Which solvable potential comes closest to the Hulthén potential?

In the continuum in three dimensions, H = −½∇² + V(r) in atomic units, with V(r) = −0.3/(e^(0.3r) − 1). With n radial nodes, bound the level (n = 0, ℓ = 1) by pointwise comparison with solvable potentials. Errors, in brackets, are relative to the binding energy.

Bounds are rounded outwards (lower ones down, upper ones up). Errors and the gap come from the printed numbers.

Let U be V plus the centrifugal term. If U − W ≥ c everywhere, min–max puts each level above c plus W's level, and U − W ≤ c puts it below. Each c is proved in interval arithmetic, for rounded parameters. Only some of the forms tried are listed. On each side the last is the best, leaving aside any that barely improves on a simpler one. Errors are measured from the middle of the node count's interval.

For n = 0, ℓ = 1, U = −0.3/(e^(0.3r) − 1) + 1/r², and a validated node count gives −0.013791 < E < −0.013790.
- The Eckart form, W = ½[s(s − 1)α²/sinh²(αr) − bα coth(αr)], has the level ½[−b²/(2n + 2s)² − α²(n + s)²] if b > 2α(n + s)². With α = 0.17, s = 2 and b = 2.05: W = 0.0289/sinh²(0.17r) − 0.17425 coth(0.17r) and U − W ≥ 0.17407, tightest at r ≈ 3.9. Adding ½[−(2.05/4)² − 0.34²] ≈ −0.18913 gives E ≥ −0.0151 (9.5%).
- The Coulomb form, W = ½[s(s − 1)/r² − b/r], has the level ½[−b²/(2n + 2s)²]. With s = 2 and b = 1.7: W = 1/r² − 0.85/r and U − W ≤ 0.08396, tightest at r ≈ 4.7. Adding ½[−(1.7/4)²] ≈ −0.09031 gives E ≤ −0.0063 (54%).
- Eckart, with α = 0.16, s = 2.02 and b = 2.06: W = 0.02637312/sinh²(0.16r) − 0.1648 coth(0.16r) and U − W ≤ 0.168854, tightest at r ≈ 2.6. Adding ½[−(2.06/4.04)² − 0.3232²] ≈ −0.182229 gives E ≤ −0.01337 (3.0%).
- From above, the search found no gain from moving s away from 2 in the Coulomb form.
The gap is 13%. This is how far the two best curves lie from U:
r | 1.8 | 3.3 | 5.9 | 9.8 | 16
probability inside r | 2% | 15% | 50% | 85% | 98%
Eckart, below | 0.00350 | 0.00013 | 0.00072 | 0.00232 | 0.00261
Eckart, above | 0.00056 | 0.00009 | 0.00030 | 0.00042 | 0.00129